A bulk exciton with Rashba coupling in both bands

In effective atomic units, H = ½p² + 0.75(σ_xp_y − σ_yp_x) + 0.2(τ_xp_y − τ_yp_x) − 1/r describes the relative motion at zero total momentum, with Pauli matrices σ and τ for the two carriers and no exchange. Enclose E, the lowest level with J_z = L_z + (σ_z + τ_z)/2 = 0, even parity under x → −x combined with σ_xτ_x and even parity in z, in the 3D continuum.

Bounds are rounded outwards (lower ones down, upper ones up). Gaps and percentages come from the printed numbers.

The mirror parity makes the two helicities equal, so the couplings add. Without the attraction, H₀ has in this sector the lowest band ½p² − √((0.95p_y)² + (0.95p_x)²). Its minimum is at |p| = 0.95, where the energy is E₀ = −0.95²/2 = −0.45125. Below, a label (m, spin) stands for its normalized projection on the mirror sector, so that m = 0 with ↑↓ has the spinor (|↑↓⟩ + |↓↑⟩)/√2.

Absorbing the coupling into a matrix gauge field costs at most (0.9025 + 0.9025)/2, so the diamagnetic inequality gives E ≥ −0.5 − 0.9025 = −1.4025. Giving 0.255p² to the attraction puts its lowest level in this sector, n = 1, at −0.5/0.51. Then the band of H₀ − 0.255p² starts at −0.95²/0.98 = −361/392. Together, E ≥ −1.9014. From above, the trial function e^(−λr) with nℓ, m, spin = 1s, 0, ↑↓ has ⟨H⟩ = 0.5λ² − λ, and λ = 1 gives E ≤ −0.5.

To prove E ≥ ε, show that H − ε has no negative eigenvalue. For a share t of the kinetic energy, write H − ε = [t(p² + λ²)/2 − 1/r] + W. The bracket is diagonal in the Sturmians, which are Coulomb functions with the common exponent λ and ⟨1/r⟩ = 1. Its entries are tλn − 1, with n = radial nodes + ℓ + 1, so only the first few are negative. If W ≥ 0, then W ≥ WP(PWP)⁻¹PW for any projector P (Aronszajn), and with P on a few Sturmians that leaves a finite matrix. For one function φ, with w = ⟨s, Wφ⟩ on each Sturmian s, the determinant changes sign, so that one negative eigenvalue is lifted, if ⟨φ, Wφ⟩ + Σw²/(tλn − 1) < 0. Sturmians left out of a table have w = 0.

Take t = 0.4, λ = 1.8 and ε = −1.41. Then the band of H₀ − 0.2p² starts at −0.95²/1.2 = −361/480. That is at least ε + tλ²/2 = −0.762, so W ≥ 0. For the single Sturmian φ with nℓ, m, spin = 1s, 0, ↑↓,
  Wφ = [1.08/r − 0.21 + 0.75(σ_xp_y − σ_yp_x) + 0.2(τ_xp_y − τ_yp_x)]φ.
The table has each operator's element between s and φ at λ = 1. By scaling, w is their sum with the weights −0.21/1.8 ≈ −0.11667, 0.75 and 0.2, plus 1.08 for s = φ.
s (nℓ, m, spin) | overlap | σ_xp_y − σ_yp_x | τ_xp_y − τ_yp_x | w | tλn − 1 | w²/(tλn − 1)
1s, 0, ↑↓ | 1 | 0 | 0 | 0.9633 | −0.28 | −3.314
2s, 0, ↑↓ | −√2/2 | 0 | 0 | 0.08250 | 0.44 | 0.01547
2p, 1, ↓↓ | 0 | −1 | −1 | −0.9500 | 0.44 | 2.051
The last column and ⟨φ, Wφ⟩ = 0.9633 add up to −0.28 < 0. That lifts the bracket's only negative entry, so E ≥ −1.41.

A mixture φ = Σ c·s does better, at t = 0.38, λ = 1.5 and ε = −1.182. Then the band of H₀ − 0.19p² starts at −0.95²/1.24 = −361/496. That covers ε + tλ²/2 = −0.7545. With ⟨X⟩ for ⟨s, Xφ⟩ at λ = 1.5,
  w = ⟨s, Wφ⟩ = 0.93·n·c + 0.057⟨1⟩ + 0.75⟨σ_xp_y − σ_yp_x⟩ + 0.2⟨τ_xp_y − τ_yp_x⟩.
s (nℓ, m, spin) | c | ⟨1⟩ | ⟨σ_xp_y − σ_yp_x⟩ | ⟨τ_xp_y − τ_yp_x⟩ | w | tλn − 1 | w²/(tλn − 1)
1s, 0, ↑↓ | 20 | 13.333 | −10.000 | −10.000 | 9.8600 | −0.43 | −226.09
2s, 0, ↑↓ | 0 | −8.6116 | 0 | 0 | −0.49086 | 0.14 | 1.72
2p, 1, ↓↓ | 10 | 13.3333 | −22.2103 | −22.2103 | −1.7398 | 0.14 | 21.621
3s, 0, ↑↓ | −1 | −2.0000 | 5.7735 | 5.7735 | 2.5808 | 0.71 | 9.3810
3p, 1, ↓↓ | 0 | −6.6667 | 0 | 0 | −0.38000 | 0.71 | 0.203
3d, 0, ↑↓ | 2 | 4.0000 | −8.1650 | −8.1650 | −1.9488 | 0.71 | 5.3490
4s, 0, ↑↓ | 0 | 1.1547 | 0 | 0 | 0.065818 | 1.28 | 0.00338
4p, 1, ↓↓ | 0 | 0 | 2.3421 | 2.3421 | 2.2250 | 1.28 | 3.8677
4d, 0, ↑↓ | 0 | −1.6330 | 0 | 0 | −0.093081 | 1.28 | 0.00677
4f, 1, ↓↓ | 0 | 0 | −3.7947 | −3.7947 | −3.6050 | 1.28 | 10.153
Here Σ cw = 173.3 and the last column sums to −173.8. Their total is negative, so E ≥ −1.182.

Now P takes all Sturmians with n ≤ N. The upper bound is Rayleigh–Ritz's in the same shells, with its own λ, and both are checked in interval arithmetic.
N | functions | λ | t | lower | upper | gap/binding | seconds, given λ
1 | 1 | 1.7 | 0.42 | −1.39 | −0.50 | 1.3 | 0.008
2 | 3 | 1.6 | 0.38 | −1.218 | −1.075 | 0.20 | 0.008
3 | 6 | 1.5 | 0.387 | −1.173 | −1.141 | 0.045 | 0.009
5 | 15 | 1.5 | 0.38 | −1.16201 | −1.16105 | 0.0014 | 0.008
7 | 28 | 1.5 | 0.38 | −1.1616923 | −1.161668 | 3.4e-5 | 0.009
10 | 55 | 1.5 | 0.38 | −1.161684690 | −1.161684617 | 1.0e-7 | 0.01
The binding energy obeys 0.710434617 ≤ E₀ − E ≤ 0.710434690, and relative gaps use its lower end. The earlier lower bounds fall short of the best upper one by 34% (diamagnetic inequality), 104% (shared kinetic energy), 35% (one-function projection) and 2.9% (mixture).

Perturbation theory from −1/2 adds −0.9025 (ℓ = 1) at second order. Its total, −1.403, is below the best lower bound by 34% of the binding energy.

Keeping only the lowest angular momenta, at N = 7 and the same λ, with t searched afresh:
max ℓ | its weight in ψ at N = 10 (uncertified) | lower | upper
0 | 0.5930 | −1.39 | −0.49
1 | 0.3545 | −1.210 | −1.102
2 | 0.0419 | −1.1701 | −1.149
3 | 0.0092 | −1.1631 | −1.1599
4 | 0.0012 | −1.16189 | −1.16136

The best Ritz function's moments (uncertified), with the first trial's in brackets, are ⟨1/r⟩ ≈ 1.18 (1.00), ⟨r⟩ ≈ 1.24 (1.50), ⟨σ_xp_y − σ_yp_x⟩ ≈ −1.21 (0), ⟨τ_xp_y − τ_yp_x⟩ ≈ −1.21 (0) and ⟨σ·τ⟩ ≈ 1.00 (1.00).

Other levels, bounded the same way:
sector | level | lower | upper | level − E ≥ | ≤
J_z = 0, odd mirror parity, even in z | 1 | −0.75389 | −0.75388 | 0.40779 | 0.40781
J_z = 1, even in z | 1 | −1.04211 | −1.04209 | 0.11957 | 0.11960
J_z = 2, even in z | 1 | −0.74411 | −0.74408 | 0.41757 | 0.41761

The sector's lowest level of H + g(σ_xp_y − σ_yp_x) is concave in g, and its slope is the mean ⟨σ_xp_y − σ_yp_x⟩. So the chords between lower bounds at ±g and E ≤ −1.161684617 enclose that mean.
g | lower at g | lower at −g | mean ≥ | ≤
0.2 | −1.421807205 | −0.938584559 | −1.31 | −1.11
0.02 | −1.186041807 | −1.137697051 | −1.218 | −1.199
0.002 | −1.164103785 | −1.159269289 | −1.2096 | −1.2076